Density-matrix bounds for mercaptoacetylene (HCCSH) as C2–C1–H1 bends, (8e, 8o)

The model geometry is planar Cs, with these bond lengths in Å: C1–C2 1.21; C2–S 1.69; C1–H1 1.07; S–H2 1.34. Angles: C2–C1–H1 180°, C1–C2–S 180°, H2–S–C2 99°. From there the angle C2–C1–H1 is set to θ = 90°, 105°, 120°, 135°, 150°, 165° and 180°, the two arms turning rigidly in the molecular plane, so that the dihedral H2–S–C1–H1 is 0°. At each point H is the Coulomb Hamiltonian of 8 electrons in the 8 natural orbitals of a ¹A′ CASSCF/def2-SVP solution, with 11 inner orbitals (9 a′, 2 a″) kept full. This finite model is defined by its integrals in double precision, and its lower bounds say nothing about the continuum.

Orbitals at 165° (Cs labels; main atomic weights):
1 (a′): σ(C1–C2); C1 2s 33%, C2 2p 27%, C2 2s 22%
2 (a′): σ(C1–H1); C1 2p 44%, H1 1s 39%
3 (a″): π(C1–C2); C1 2p 53%, C2 2p 46%
4 (a′): in-plane π(C1–C2); C2 2p 51%, C1 2p 47%
5 (a′): in-plane π*(C1–C2); C1 2p 49%, C2 2p 46%
6 (a″): π*(C1–C2); C2 2p 49%, C1 2p 47%
7 (a′): σ*(C1–C2, C1–H1); C1 2s 45%, H1 1s 31%
8 (a′): σ*(C1–C2, C1–H1); C1 2p 38%, C2 2s 26%, H1 1s 25%

E(θ) is H's lowest singlet eigenvalue, in millihartree (mEh) from −474.160 hartree. The correlation energy will mean its depth below the restricted Hartree–Fock solution of H that is reached from Φ, the closed-shell determinant of these orbitals with most weight in that state. How do the lower bounds hold up along this path, and do MP2 or coupled cluster fall below them?

Energy bounds are rounded outwards (lower ones down, upper ones up), and MP2, CCSD and CCSD(T) energies towards E. The bounds' gaps, and the percentages that follow, come from the printed numbers.

⟨H⟩ is linear in the one- and two-electron density matrices (the moments), so its minimum under conditions that every state obeys is a lower bound, here certified in interval arithmetic. The minimizing moments are called the optimum. With annihilators a, occupations n = a†a and their total N, ⟨B†B⟩ ≥ 0 for any linear combination B of monomials aa (D), a†a† (Q) or a†a (G). For aaa (T1) or a†aa (T2), the three-electron terms cancel in ⟨B†B + BB†⟩ ≥ 0. The moments are spin-invariant, and obey the sum rules ⟨X(N − 8)⟩ = ⟨XS_z⟩ = 0 for X = 1 or a†a.

Full CI gives the trial state Ψ (¹A′), which is numerically exact, so the gaps below are the lower bounds' own slack.
θ | natural occupations | weight of Φ | correlation energy | E ≤
90° | 1.99 1.97 1.94 1.92 0.08 0.06 0.02 0.01 | 0.91 | 128 | −46.717
105° | 1.99 1.97 1.94 1.91 0.09 0.06 0.02 0.02 | 0.91 | 133 | −70.693
120° | 1.99 1.98 1.94 1.91 0.09 0.06 0.02 0.02 | 0.91 | 133 | −91.510
135° | 1.99 1.98 1.94 1.92 0.08 0.06 0.02 0.02 | 0.91 | 131 | −107.717
150° | 1.98 1.98 1.94 1.93 0.07 0.06 0.02 0.02 | 0.92 | 129 | −119.331
165° | 1.98 1.98 1.94 1.94 0.06 0.06 0.02 0.01 | 0.92 | 127 | −126.491
180° | 1.98 1.98 1.94 1.94 0.06 0.06 0.02 0.01 | 0.92 | 126 | −129.085

Lower bounds, with each gap as a share of the correlation energy:
θ | DQ | DQG | DQG+T1 | DQG+T1+T2
90° | −720 (526%) | −65.96 (15%) | −53.55 (5.3%) | −47.631 (0.71%)
105° | −719 (487%) | −88.42 (13%) | −76.98 (4.7%) | −71.638 (0.71%)
120° | −716 (470%) | −108.16 (13%) | −97.38 (4.4%) | −92.443 (0.70%)
135° | −717 (465%) | −123.41 (12%) | −113.23 (4.2%) | −108.616 (0.69%)
150° | −720 (466%) | −134.22 (12%) | −124.54 (4.0%) | −120.188 (0.66%)
165° | −723 (470%) | −140.84 (11%) | −131.48 (3.9%) | −127.314 (0.65%)
180° | −724 (472%) | −143.23 (11%) | −133.98 (3.9%) | −129.896 (0.64%)
mean seconds | 0.2 | 0.3 | 0.6 | 4.9

Next is the DQG optimum, uncertified. An eigenvalue is the least value of a condition's mean square over B with coefficients of norm 1 (– if above −10⁻⁵).
θ | DQG gap | largest difference from Ψ's occupations | T1 eigenvalue | T2 eigenvalue | gap closed by T1
90° | 19.243 | 0.014 | −0.011 | −0.016 | 64%
105° | 17.727 | 0.016 | −0.010 | −0.014 | 65%
120° | 16.65 | 0.017 | −0.0088 | −0.012 | 65%
135° | 15.693 | 0.016 | −0.0079 | −0.011 | 65%
150° | 14.889 | 0.013 | −0.0075 | −0.010 | 65%
165° | 14.349 | 0.0098 | −0.0074 | −0.010 | 65%
180° | 14.145 | 0.0086 | −0.0072 | −0.010 | 65%

At 90°, where the DQG gap is largest in mEh, Ψ has the leading weights |22220000⟩ 0.913, |22202000⟩ 0.022, |22111100⟩ 0.019 (digits are occupations of that point's natural orbitals, in order). The DQG optimum violates T1, for example on orbitals 2 [σ(C1–C2, C1–H1)], 4 [in-plane π(C1–C2)], 5 [in-plane π*(C1–C2)] and 7 [σ*(C1–C2, C1–H1)]. Take B₁ = a₇↑a₅↑a₂↓ and B₂ = a₅↓a₅↑a₄↑ (braces are anticommutators).
rounded mean of | Ψ | DQG
{B₁†, B₁} = n₂↓n₅↑n₇↑ + (1−n₂↓)(1−n₅↑)(1−n₇↑) = 1 − n₂↓ − n₅↑ − n₇↑ + n₂↓n₅↑ + n₂↓n₇↑ + n₅↑n₇↑ | 0.0065 | 0.0049
{B₂†, B₂} = n₄↑n₅↑n₅↓ + (1−n₄↑)(1−n₅↑)(1−n₅↓) | 0.0042 | 0.0010
{B₁†, B₂} = [n₅↑ + (1−n₅↑)]a†₂↓a†₇↑a₅↓a₄↑ = a†₂↓a†₇↑a₅↓a₄↑ | 0.0017 | 0.0043
In the last column the cross term's size exceeds the Cauchy–Schwarz limit √(0.0049×0.0010) = 0.0022. For B = B₁ − B₂, ⟨B†B + BB†⟩ = 0.0049 + 0.0010 − 2×0.0043 = −0.0027, against 0.0073 in Ψ. Alone, this 2×2 block gives E ≥ −65.90, closing 0.3% of the gap.

That optimum also violates T2, for example on orbitals 3 [π(C1–C2)], 4 [in-plane π(C1–C2)], 5 [in-plane π*(C1–C2)] and 6 [π*(C1–C2)]. Take B₁ = a†₅↓a₆↑a₄↑ and B₂ = a†₄↓a₄↑a₃↑.
rounded mean of | Ψ | DQG
{B₁†, B₁} = n₄↑(1−n₅↓)n₆↑ + (1−n₄↑)n₅↓(1−n₆↑) = n₅↓ − n₄↑n₅↓ + n₄↑n₆↑ − n₅↓n₆↑ | 0.0413 | 0.0391
{B₂†, B₂} = n₃↑n₄↑(1−n₄↓) + (1−n₃↑)(1−n₄↑)n₄↓ | 0.0071 | 0.0034
{B₁†, B₂} = −[n₄↑ + (1−n₄↑)]a†₄↓a†₆↑a₅↓a₃↑ = −a†₄↓a†₆↑a₅↓a₃↑ | 0.0128 | 0.0139
In the last column the cross term's size exceeds the Cauchy–Schwarz limit √(0.0391×0.0034) = 0.0115. For B = B₁ − 3B₂, ⟨B†B + BB†⟩ = 0.0391 + 9×0.0034 − 6×0.0139 = −0.0137, against 0.0284 in Ψ. Alone, this 2×2 block gives E ≥ −65.91, closing 0.3% of the gap.

At 165°, Ψ has the leading weights |22220000⟩ 0.922, |22111100⟩ 0.018, |22202000⟩ 0.017. The DQG optimum violates T2, for example on orbitals 2 [σ(C1–H1)], 3 [π(C1–C2)], 6 [π*(C1–C2)] and 8 [σ*(C1–C2, C1–H1)]. Take B₁ = a†₈↓a₆↓a₂↑ and B₂ = a†₂↓a₃↓a₂↑.
rounded mean of | Ψ | DQG
{B₁†, B₁} = n₂↑n₆↓(1−n₈↓) + (1−n₂↑)(1−n₆↓)n₈↓ = n₈↓ + n₂↑n₆↓ − n₂↑n₈↓ − n₆↓n₈↓ | 0.0315 | 0.0339
{B₂†, B₂} = n₂↑(1−n₂↓)n₃↓ + (1−n₂↑)n₂↓(1−n₃↓) | 0.0034 | 0.0006
{B₁†, B₂} = [n₂↑ + (1−n₂↑)]a†₂↓a†₆↓a₈↓a₃↓ = a†₂↓a†₆↓a₈↓a₃↓ | 0.0070 | 0.0094
In the last column the cross term's size exceeds the Cauchy–Schwarz limit √(0.0339×0.0006) = 0.0045. For B = B₁ − 3B₂, ⟨B†B + BB†⟩ = 0.0339 + 9×0.0006 − 6×0.0094 = −0.0171, against 0.0201 in Ψ. Alone, this 2×2 block gives E ≥ −140.75, closing 0.6% of the gap.

That optimum also violates T1, for example on orbitals 1 [σ(C1–C2)], 2 [σ(C1–H1)], 3 [π(C1–C2)], 6 [π*(C1–C2)] and 7 [σ*(C1–C2, C1–H1)]. Take B₁ = a₆↑a₂↓a₁↑ and B₂ = a₇↑a₃↑a₂↓.
rounded mean of | Ψ | DQG
{B₁†, B₁} = n₁↑n₂↓n₆↑ + (1−n₁↑)(1−n₂↓)(1−n₆↑) = 1 − n₁↑ − n₂↓ − n₆↑ + n₁↑n₂↓ + n₁↑n₆↑ + n₂↓n₆↑ | 0.0277 | 0.0304
{B₂†, B₂} = n₂↓n₃↑n₇↑ + (1−n₂↓)(1−n₃↑)(1−n₇↑) | 0.0060 | 0.0031
{B₁†, B₂} = −[n₂↓ + (1−n₂↓)]a†₁↑a†₆↑a₇↑a₃↑ = −a†₁↑a†₆↑a₇↑a₃↑ | 0.0101 | 0.0119
In the last column the cross term's size exceeds the Cauchy–Schwarz limit √(0.0304×0.0031) = 0.0097. For B = B₁ − 2B₂, ⟨B†B + BB†⟩ = 0.0304 + 4×0.0031 − 4×0.0119 = −0.0048, against 0.0113 in Ψ. Alone, this 2×2 block gives E ≥ −140.81, closing 0.2% of the gap.

At 180°, Ψ has the leading weights |22220000⟩ 0.923, |22111100⟩ 0.018, |22202000⟩ 0.015. The DQG optimum violates T1, for example on orbitals 2 [σ(C1–H1)] and 7, 8 [σ*(C1–C2, C1–H1)]. Take B₁ = a₈↓a₈↑a₂↑ and B₂ = a₇↓a₇↑a₂↑.
rounded mean of | Ψ | DQG
{B₁†, B₁} = n₂↑n₈↑n₈↓ + (1−n₂↑)(1−n₈↑)(1−n₈↓) = 1 − n₂↑ − n₈↑ − n₈↓ + n₂↑n₈↑ + n₂↑n₈↓ + n₈↑n₈↓ | 0.0049 | 0.0028
{B₂†, B₂} = n₂↑n₇↑n₇↓ + (1−n₂↑)(1−n₇↑)(1−n₇↓) | 0.0045 | 0.0005
{B₁†, B₂} = [n₂↑ + (1−n₂↑)]a†₈↑a†₈↓a₇↓a₇↑ = a†₈↑a†₈↓a₇↓a₇↑ | 0.0027 | 0.0036
In the last column the cross term's size exceeds the Cauchy–Schwarz limit √(0.0028×0.0005) = 0.0012. For B = B₁ − B₂, ⟨B†B + BB†⟩ = 0.0028 + 0.0005 − 2×0.0036 = −0.0039, against 0.0040 in Ψ. Alone, this 2×2 block, the better of two tried, gives E ≥ −143.06, closing 1.2% of the gap.

MP2, CCSD (iterated from the CISD amplitudes) and CCSD(T) are floating-point values for the same H, on the restricted Hartree–Fock solution that Φ relaxes to.
θ | HOMO–LUMO gap (hartree) | MP2 | CCSD | CCSD(T)
90° | 0.63 | −31.2 | −44.1 | −45.50
105° | 0.61 | −55.5 | −68.3 | −69.32
120° | 0.62 | −77.1 | −89.5 | −90.11
135° | 0.65 | −93.7 | −105.97 | −106.39
150° | 0.68 | −105.4 | −117.76 | −118.11
165° | 0.72 | −112.7 | −125.02 | −125.34
180° | 0.74 | −115.3 | −127.65 | −127.96
All the values shown lie above the upper bounds, and so above E.

One point's lower bound and another's upper bound enclose E(90°) − E(180°), which the trial energies put at 82.368.
conditions | at least | at most | width over that
DQG | −65.96 − (−129.085) = 63.125 | −46.717 − (−143.23) = 96.513 | 41%
DQG+T1 | −53.55 − (−129.085) = 75.535 | −46.717 − (−133.98) = 87.263 | 14%
DQG+T1+T2 | −47.631 − (−129.085) = 81.454 | −46.717 − (−129.896) = 83.179 | 2.1%
DQG+T1+T2 proves that 180° is the lowest of these points in this orbital space, whereas DQG+T1 cannot rule out 165°.